A renormalized lower bound for a spin-½ chain with XZ, ZX, X and Z terms

Each site n ∈ ℤ has a spin ½, with Pauli matrices Xₙ, Yₙ, Zₙ, and

H = Σₙ [−XₙZₙ₊₁ − ZₙXₙ₊₁ − Xₙ − 0.5 Zₙ].

Bound the ground-state energy per site, e, by consistent marginals that a matrix-product tensor compresses.

Bounds are rounded outwards (lower ones down, upper ones up). Gaps come from the printed numbers.

Take the matrix-product state with A(↑) = [[10, −2], [2, −2]] and A(↓) = [[4, 3], [−3, 0]]. On the entries 11, 12, 22 of a symmetric M, its transfer map M → ΣAMAᵀ is [[116, −16, 13], [8, −33, 4], [13, −8, 4]], with leading eigenvalue 116.55. Contracting with the left and right fixed points [[0.900, −0.051], [−0.051, 0.100]] and [[0.900, 0.051], [0.051, 0.100]] (shown rounded) gives ⟨XₙZₙ₊₁⟩ = 0.5820, ⟨ZₙXₙ₊₁⟩ = 0.5820, ⟨Xₙ⟩ = 0.7029 and ⟨Zₙ⟩ = 0.6456, so e ≤ −2.1897. Bond dimension χ = 8 gives e ≤ −2.192512. The best product state found has −2.073007, which puts the correlation energy at about 0.119505. Gaps to −2.192512, in brackets below, are fractions of that.

Minimizing the energy over density matrices of a window whose left and right marginals agree gives e ≥ −2.463 on 2 sites (226%), −2.219 on 3 (22%), −2.2001 on 4 (6.3%), −2.1943 on 5 (1.5%), −2.19310 on 6 (0.49%) and −2.19265 on 7 (0.12%), the last in 2 s.

Beyond six sites, keep only ω = (1⊗W⊗1)ρ(1⊗W⊗1)ᵀ, of side 4χ², where W sends the inner spins to the product of their matrices: ↑↑ → [[96, −16], [16, 0]], ↑↓ → [[46, 30], [14, 6]], ↓↑ → [[46, −14], [−30, 6]], ↓↓ → [[7, 12], [−12, −9]], and so on. If R and L multiply in one more spin's matrix on the right and on the left, the next length's ω′ ⪰ 0 has tr_right ω′ = (1⊗R)ω(1⊗R)ᵀ and tr_left ω′ = (L⊗1)ω(L⊗1)ᵀ. The true state meets all these conditions whatever the tensor, so each entry below is a lower bound on e. A column ends when it stalls, closes the gap or grows costly.

sites | side of ρ | the tensor above | a χ = 3 tensor with energy −2.192482 | a χ = 4 tensor with energy −2.192512
8 | 256 | −2.192573 (0.051%), 0.2 s | −2.192573 (0.051%), 0.6 s | −2.192573 (0.051%), 4 s
12 | 4096 | −2.192522 (0.0084%), 0.4 s | −2.192519 (0.0059%), 2 s | −2.192514 (0.0017%), 17 s
16 | 65536 | −2.192522 (0.0084%), 0.6 s | −2.192519 (0.0059%), 3 s | not run
24 | 2²⁴ | −2.192522 (0.0084%), 0.9 s | −2.192519 (0.0059%), 5 s | not run

Compression leaves a gap of 0.000002 at best in this table, 69 times smaller than the 0.000138 of seven full sites. A random χ = 2 tensor gives −2.192540 (0.023%) on 12 sites. Altogether −2.192514 ≤ e ≤ −2.192512. The lower bound comes from the table's entry for 12 sites and χ = 4, and the upper from the state with χ = 8, by separate certificates that are not printed.

uncertified mean | optimum on 12 sites, χ = 4 | a trial state of large χ
XₙZₙ₊₁ | 0.5880 | 0.5880
ZₙXₙ₊₁ | 0.5880 | 0.5880
Xₙ | 0.7041 | 0.7041
Zₙ | 0.6248 | 0.6248